From DQ towards DQG, one inequality at a time: methyldiazene (CH₃NNH), (6e, 6o)

The model geometry is Cs, with these bond lengths in Å: N1–N2 1.23; C–N2 1.45; N1–H1 1.03; C–H2 1.10; C–H3, C–H4 1.10. Angles: N1–N2–C 113°, H2–C–N2 113°, H3–C–N2 108°, H1–N1–N2 107°. Dihedrals: H3–C–N2–N1 −122°, N1–N2–C–H2 0°, H1–N1–N2–C 180°. H is the Coulomb Hamiltonian of 6 electrons in the 6 natural orbitals of a ¹A′ CASSCF/cc-pVDZ solution, with 9 inner orbitals (8 a′, 1 a″) kept full. This finite model is defined by its integrals in double precision, and its lower bounds say nothing about the continuum.

Orbitals (Cs labels; main atomic weights):
1 (a′): σ(C–N2); N2 2p 45%, C 2p 28%
2 (a′): σ(N1–N2); N2 2p 48%, N1 2p 38%
3 (a″): π(N1–N2); N1 2p 51%, N2 2p 47%
4 (a″): π*(N1–N2); N2 2p 50%, N1 2p 48%
5 (a′): σ*(N1–N2); N1 2p 29%, N2 2p 24%, N2 2s 23%
6 (a′): σ*(C–N2); N2 2p 39%, C 2p 33%

The determinant Φ with occupations |222000⟩ lies at −149.0445 hartree. E is H's lowest singlet eigenvalue, in millihartree (mEh) from there, and −E will be called the correlation energy. Starting from the DQ lower bound, how much does each short violated inequality of type G buy?

Energy bounds are rounded outwards (lower ones down, upper ones up). The gaps and percentages that follow come from the printed numbers.

⟨H⟩ is linear in the one- and two-electron density matrices (the moments), so its minimum under conditions that every state obeys is a lower bound, here certified in interval arithmetic. The minimizing moments are called the optimum. With annihilators a, occupations n = a†a and their total N, ⟨B†B⟩ ≥ 0 for any linear combination B of monomials aa (D), a†a† (Q) or a†a (G). The moments are spin-invariant, and obey the sum rules ⟨X(N − 6)⟩ = ⟨XS_z⟩ = 0 for X = 1 or a†a.

Full CI (95 ¹A′ functions) gives a state Ψ with the leading weights |222000⟩ 0.941, |220200⟩ 0.031, |211110⟩ 0.0072, |211101⟩ 0.0029, |121110⟩ 0.0027, |022002⟩ 0.0026 and occupations 1.979, 1.977, 1.922, 0.078, 0.023, 0.020. Ψ proves E ≤ −104.67 and is numerically exact, so a lower bound's gap to that is its own slack. DQ gives E ≥ −448.7, a gap of 329% of the correlation energy, and DQG gives E ≥ −110.28 (5.4%, in 0.05 s). Each step below finds a few monomials that expose a violation in the last optimum, imposes the condition on all their combinations (a small block of its matrix), and minimizes again. Progress is given as a share of the way from DQ to DQG. Moments are uncertified, and those of the DQ optimum include the occupations 1.855, 1.855, 1.855, 0.145, 0.145, 0.145.

Step 1. The optimum violates G on orbitals 2 [σ(N1–N2)], 3 [π(N1–N2)], 4 [π*(N1–N2)] and 5 [σ*(N1–N2)]. Take B₁ = a†₄↓a₃↓, B₂ = a†₅↑a₂↑ and B₃ = a†₃↑a₄↑.
rounded mean of | Ψ | DQ
B₁†B₁ = n₃↓(1−n₄↓) = n₃↓ − n₃↓n₄↓ | 0.960 | 0.928
B₂†B₂ = n₂↑(1−n₅↑) = n₂↑ − n₂↑n₅↑ | 0.984 | 0.928
B₃†B₃ = (1−n₃↑)n₄↑ = n₄↑ − n₃↑n₄↑ | 0.038 | 0.072
B₁†B₂ = a†₃↓a₄↓a†₅↑a₂↑ = −a†₃↓a†₅↑a₄↓a₂↑ | 0.008 | 0.000
B₁†B₃ = a†₃↓a₄↓a†₃↑a₄↑ = a†₃↑a†₃↓a₄↓a₄↑ | −0.174 | −0.280
B₂†B₃ = a†₂↑a₅↑a†₃↑a₄↑ = −a†₂↑a†₃↑a₅↑a₄↑ | −0.033 | −0.184
For B = B₁ + B₂ + 4B₃, the last column gives ⟨B†B⟩ = 0.928 + 0.928 + 16×0.072 + 2×0.000 − 8×0.280 − 8×0.184 = −0.704, against 0.912 in Ψ. Then E ≥ −440.1, up by 8.6, and 2.5% of the way.

Step 2. The optimum violates G on orbitals 1 [σ(C–N2)], 2 [σ(N1–N2)], 3 [π(N1–N2)], 4 [π*(N1–N2)], 5 [σ*(N1–N2)] and 6 [σ*(C–N2)]. Take B₁ = a†₅↑a₁↑, B₂ = a†₄↓a₃↓ and B₃ = a†₂↑a₆↑.
rounded mean of | Ψ | after step 1
B₁†B₁ = n₁↑(1−n₅↑) = n₁↑ − n₁↑n₅↑ | 0.983 | 0.928
B₂†B₂ = n₃↓(1−n₄↓) = n₃↓ − n₃↓n₄↓ | 0.960 | 0.926
B₃†B₃ = (1−n₂↑)n₆↑ = n₆↑ − n₂↑n₆↑ | 0.005 | 0.072
B₁†B₂ = a†₁↑a₅↑a†₄↓a₃↓ = −a†₁↑a†₄↓a₅↑a₃↓ | −0.005 | 0.000
B₁†B₃ = a†₁↑a₅↑a†₂↑a₆↑ = a†₁↑a†₂↑a₆↑a₅↑ | −0.013 | −0.258
B₂†B₃ = a†₃↓a₄↓a†₂↑a₆↑ = −a†₂↑a†₃↓a₆↑a₄↓ | 0.031 | 0.211
For B = B₁ − B₂ + 3B₃, the last column gives ⟨B†B⟩ = 0.928 + 0.926 + 9×0.072 − 2×0.000 − 6×0.258 − 6×0.211 = −0.312, against 1.734 in Ψ. Then E ≥ −417.2, up by 22.9, and 9.3% of the way.

Step 3. The optimum violates G on orbitals 4 [π*(N1–N2)] and 5 [σ*(N1–N2)]. For B = a†₄↑a₅↓, B†B = (1−n₄↑)n₅↓ = n₅↓ − n₄↑n₅↓ has the mean 0.007 in Ψ, but −0.022 in that optimum. Then E ≥ −412.4, up by 4.8, and 11% of the way.

Step 4. The optimum violates G on orbitals 2 [σ(N1–N2)], 3 [π(N1–N2)], 4 [π*(N1–N2)] and 6 [σ*(C–N2)]. Take B₁ = a†₄↑a₃↑, B₂ = a†₃↓a₄↓ and B₃ = a†₂↑a₆↑.
rounded mean of | Ψ | after step 3
B₁†B₁ = n₃↑(1−n₄↑) = n₃↑ − n₃↑n₄↑ | 0.960 | 0.911
B₂†B₂ = (1−n₃↓)n₄↓ = n₄↓ − n₃↓n₄↓ | 0.038 | 0.089
B₃†B₃ = (1−n₂↑)n₆↑ = n₆↑ − n₂↑n₆↑ | 0.005 | 0.068
B₁†B₂ = a†₃↑a₄↑a†₃↓a₄↓ = a†₃↑a†₃↓a₄↓a₄↑ | −0.174 | −0.233
B₁†B₃ = a†₃↑a₄↑a†₂↑a₆↑ = −a†₂↑a†₃↑a₆↑a₄↑ | 0.020 | 0.173
B₂†B₃ = a†₄↓a₃↓a†₂↑a₆↑ = −a†₂↑a†₄↓a₆↑a₃↓ | −0.006 | 0.021
For B = B₁ + 2B₂ − 2B₃, the last column gives ⟨B†B⟩ = 0.911 + 4×0.089 + 4×0.068 − 4×0.233 − 4×0.173 − 8×0.021 = −0.253, against 0.404 in Ψ. Then E ≥ −409.4, up by 3.0, and 12% of the way.

Step 5. The optimum violates G on orbitals 1 [σ(C–N2)] and 3 [π(N1–N2)]. For B = a†₁↑a₃↓, B†B = (1−n₁↑)n₃↓ = n₃↓ − n₁↑n₃↓ has the mean 0.008 in Ψ, but −0.018 in that optimum. Then E ≥ −408.1, up by 1.3, and 12% of the way.

Step 6. The optimum violates G on orbitals 1 [σ(C–N2)], 3 [π(N1–N2)], 4 [π*(N1–N2)] and 6 [σ*(C–N2)]. Take B₁ = a†₄↑a₃↑, B₂ = a†₃↓a₄↓ and B₃ = a†₁↑a₆↑.
rounded mean of | Ψ | after step 5
B₁†B₁ = n₃↑(1−n₄↑) = n₃↑ − n₃↑n₄↑ | 0.960 | 0.918
B₂†B₂ = (1−n₃↓)n₄↓ = n₄↓ − n₃↓n₄↓ | 0.038 | 0.082
B₃†B₃ = (1−n₁↑)n₆↑ = n₆↑ − n₁↑n₆↑ | 0.005 | 0.066
B₁†B₂ = a†₃↑a₄↑a†₃↓a₄↓ = a†₃↑a†₃↓a₄↓a₄↑ | −0.174 | −0.206
B₁†B₃ = a†₃↑a₄↑a†₁↑a₆↑ = −a†₁↑a†₃↑a₆↑a₄↑ | 0.005 | 0.182
B₂†B₃ = a†₄↓a₃↓a†₁↑a₆↑ = −a†₁↑a†₄↓a₆↑a₃↓ | −0.003 | 0.016
For B = B₁ + 2B₂ − 2B₃, the last column gives ⟨B†B⟩ = 0.918 + 4×0.082 + 4×0.066 − 4×0.206 − 4×0.182 − 8×0.016 = −0.170, against 0.440 in Ψ. Then E ≥ −406.1, up by 2.0, and 13% of the way.

Step 7. The optimum violates G on orbitals 1 [σ(C–N2)] and 3 [π(N1–N2)]. Take B₁ = a†₃↑a₁↓ and B₂ = a†₁↑a₃↓.
rounded mean of | Ψ | after step 6
B₁†B₁ = n₁↓(1−n₃↑) = n₁↓ − n₁↓n₃↑ | 0.037 | 0.003
B₂†B₂ = (1−n₁↑)n₃↓ = n₃↓ − n₁↑n₃↓ | 0.008 | 0.000
B₁†B₂ = a†₁↓a₃↑a†₁↑a₃↓ = −a†₁↑a†₁↓a₃↓a₃↑ | −0.003 | −0.008
In the last column B₂ has a mean square of about zero, which by Cauchy–Schwarz leaves no room for such a cross term. For B = B₁ + B₂, ⟨B†B⟩ = 0.003 + 0.000 − 2×0.008 = −0.013, against 0.039 in Ψ. Then E ≥ −405.9, up by 0.2, and 13% of the way.

Step 8. The optimum violates G on orbitals 2 [σ(N1–N2)] and 3 [π(N1–N2)]. Take B₁ = a†₃↓a₂↓ and B₂ = a†₂↑a₃↑.
rounded mean of | Ψ | after step 7
B₁†B₁ = n₂↓(1−n₃↓) = n₂↓ − n₂↓n₃↓ | 0.037 | 0.003
B₂†B₂ = (1−n₂↑)n₃↑ = n₃↑ − n₂↑n₃↑ | 0.009 | 0.001
B₁†B₂ = a†₂↓a₃↓a†₂↑a₃↑ = a†₂↑a†₂↓a₃↓a₃↑ | 0.003 | 0.008
In the last column the cross term's size exceeds the Cauchy–Schwarz limit √(0.003×0.001) = 0.002. For B = B₁ − B₂, ⟨B†B⟩ = 0.003 + 0.001 − 2×0.008 = −0.012, against 0.040 in Ψ. Then E ≥ −405.8, up by 0.1, and 13% of the way.

Step 9. The optimum violates G on orbitals 1 [σ(C–N2)], 3 [π(N1–N2)], 4 [π*(N1–N2)], 5 [σ*(N1–N2)] and 6 [σ*(C–N2)]. Take B₁ = a†₅↑a₃↓, B₂ = a†₆↑a₃↓ and B₃ = a†₁↑a₄↓.
rounded mean of | Ψ | after step 8
B₁†B₁ = n₃↓(1−n₅↑) = n₃↓ − n₃↓n₅↑ | 0.953 | 0.921
B₂†B₂ = n₃↓(1−n₆↑) = n₃↓ − n₃↓n₆↑ | 0.953 | 0.921
B₃†B₃ = (1−n₁↑)n₄↓ = n₄↓ − n₁↑n₄↓ | 0.002 | 0.056
B₁†B₂ = −n₃↓a†₆↑a₅↑ | −0.001 | −0.003
B₁†B₃ = a†₃↓a₅↑a†₁↑a₄↓ = a†₁↑a†₃↓a₅↑a₄↓ | −0.030 | −0.162
B₂†B₃ = a†₃↓a₆↑a†₁↑a₄↓ = a†₁↑a†₃↓a₆↑a₄↓ | −0.015 | −0.186
For B = B₁ + B₂ + 5B₃, the last column gives ⟨B†B⟩ = 0.921 + 0.921 + 25×0.056 − 2×0.003 − 10×0.162 − 10×0.186 = −0.244, against 1.504 in Ψ. Then E ≥ −405.1, up by 0.7, and 13% of the way.

Step 10. The optimum violates G on orbitals 5 [σ*(N1–N2)] and 6 [σ*(C–N2)]. Take B₁ = a†₆↑a₆↓ and B₂ = a†₆↑a₅↓.
rounded mean of | Ψ | after step 9
B₁†B₁ = (1−n₆↑)n₆↓ = n₆↓ − n₆↑n₆↓ | 0.004 | 0.007
B₂†B₂ = n₅↓(1−n₆↑) = n₅↓ − n₅↓n₆↑ | 0.010 | 0.001
B₁†B₂ = (1 − n₆↑)a†₆↓a₅↓ | −0.002 | 0.008
In the last column the cross term's size exceeds the Cauchy–Schwarz limit √(0.007×0.001) = 0.003. For B = B₁ − B₂, ⟨B†B⟩ = 0.007 + 0.001 − 2×0.008 = −0.008, against 0.018 in Ψ. Then E ≥ −404.9, up by 0.2, and 13% of the way.

Some later steps, taken in the same way:
step | type | the block's lowest eigenvalue | E ≥ | of the way | gap over −E
15 | G | −0.0018 | −402.5 | 14% | 285%
20 | G | −0.0022 | −402.0 | 14% | 284%
30 | G | −0.00081 | −400.5 | 14% | 283%
40 | G | −0.00049 | −400.2 | 14% | 282%

At step 10, withdrawing the block of step 1, 2, 3, 4, 5, 6, 7, 8, 9 or 10 would cost 1.8, 29.1, 3.8, 2.7, under 0.1, 1.0, 0.2, 0.1, 0.8 or 0.2 mEh. After step 40, the whole matrix still has an eigenvalue of −0.71 in G.